Four neutrons in the 1g9/2 shell with an attraction in J = 8 pairs alone: bounds on the ground state

Four neutrons occupy one j = 9/2 orbit, a finite basis of 10 states. In MeV,
H = −n₈,
where n_J counts the pairs of angular momentum J = 0, 2, …, 8. The lowest level thus has as many J = 8 pairs as its quantum numbers permit. Bound E, the lowest of the 18 levels with any total spin I.

After allowing for any numerical error, bounds are rounded outwards (lower ones down, upper ones up), and the certificate's collected terms down. Gaps and percentages come from the printed numbers.

⟨H⟩ depends only on the mean n_J ≥ 0, so minimizing it under any conditions that every state obeys bounds E from below. There are 4·3/2 = 6 pairs, so E ≥ 6·(−1) = −6. That minimum has n₈ = 6.

The square of the rank-k multipole operator (k = 1, …, 9) can't be negative. Recoupled into pairs, it is G_k = 4 + 2 Σ R_k(J) n_J ≥ 0, with R_k(J) = −10{9/2 9/2 J; 9/2 9/2 k} (a 6j symbol). With v particles unpaired (the seniority), the quasi-spin Casimir gives n₀ = (4 − v)(8 − v)/20. The levels divide into 1 with v = 0, 4 with v = 2 and 13 with v = 4, so n₀ ≤ 8/5.

Of these 10 inequalities the minimum violates two. Each step imposes the violated one that raises the bound most. Bounds come from the unrounded minima.
1. G₃ = 4 − (858 n₀ + 299 n₂ − 347 n₄ − 160 n₆ + 420 n₈)/429 is −1.87 there. Imposing G₃ ≥ 0 gives E ≥ −4.96, at n₄ ≈ 1.05 and n₈ ≈ 4.95. In its place, G₄ (which was −1.2) would give −5.59.
2. G₄ = 4 + (2574 n₀ + 39 n₂ − 1051 n₄ + 984 n₆ − 1116 n₈)/1287 is −1.15 there. Imposing G₄ ≥ 0 gives E ≥ −4.78, at n₄ ≈ 0.503, n₆ ≈ 0.722 and n₈ ≈ 4.78.
Now all 10 hold. For a certificate, subtract the conditions with rounded multipliers, collect terms, and give all 6 pairs the lowest coefficient:
H ≥ H − 0.555 G₃ − 0.153 G₄
≥ −2.832 + 0.804 n₀ + 0.382 n₂ − 0.324 n₄ − 0.324 n₆ − 0.324 n₈
≥ −2.832 − 6·0.324 ≥ −4.78.
Leaving out one group at a time, the linear program falls to −5.59 without the odd-rank G_k and to −4.96 without the even-rank G_k, and can spare seniority.

Trial states in this sector bound E from above. The one of seniority 0, with n_J ≈ 1.60, 0.50, 0.90, 1.30, 1.70, gives E ≤ −1.69. The best vector in 18 determinants (7 ms), with n_J ≈ 0, 0, 0.52, 1.69, 3.78, gives E ≤ −3.784. The best vector's excess of 0.996 MeV over −4.78 comes from the certificate's terms (multiplier times value in the unrounded state), led by 0.555·1.35 for G₃ (75%) and 0.153·1.58 for G₄ (24%). The other 1% is rounding.

For O of the form a†a†a† (T1) or a†a†a (T2), the three-body terms of O†O + OO† ≥ 0 cancel, which leaves 22 matrix conditions on the n_J, of size ≤ 5. Step 2 violates nine, above all T2 at rank 3/2. That one implies 166 n₀ + 39 n₂ + 21 n₄ + 252 n₆ − 106 n₈ ≥ 0, where step 2 has −314, and this cut alone gives −4.23. With all 22, a minimum (uncertified) has n_J ≈ 0.00, 0.04, 0.49, 1.59, 3.87.
conditions | E ≥ | gap | time
sum rules | −6.00 | 146% | <1 ms
linear program | −4.78 | 66% | <1 ms
+ T1 | −4.19 | 27% | 20 ms
+ T2 | −3.873 | 5.9% | 40 ms
Gaps to the upper bound are shares of the 1.517 MeV of binding below −2.267, the mean energy of all states. So −3.873 ≤ E ≤ −3.784 MeV, with the lower bound from the T2 row, whose own certificate isn't printed.

For neighbouring particle numbers, the two lower bounds and the upper one are:
neutrons | levels | linear program | + T1, T2 | E ≤
2 | 5 | −1.00 | −1.00 | −0.99
3 | 10 | −3.00 | −2.35 | −2.29
4 | 18 | −4.78 | −3.88 | −3.78
5 | 20 | −6.78 | −5.42 | −5.41
6 | 18 | −8.18 | −7.28 | −7.18
The second difference E(3) + E(5) − 2E(4) is therefore between −0.21 and 0.06 MeV. Its sign is left open.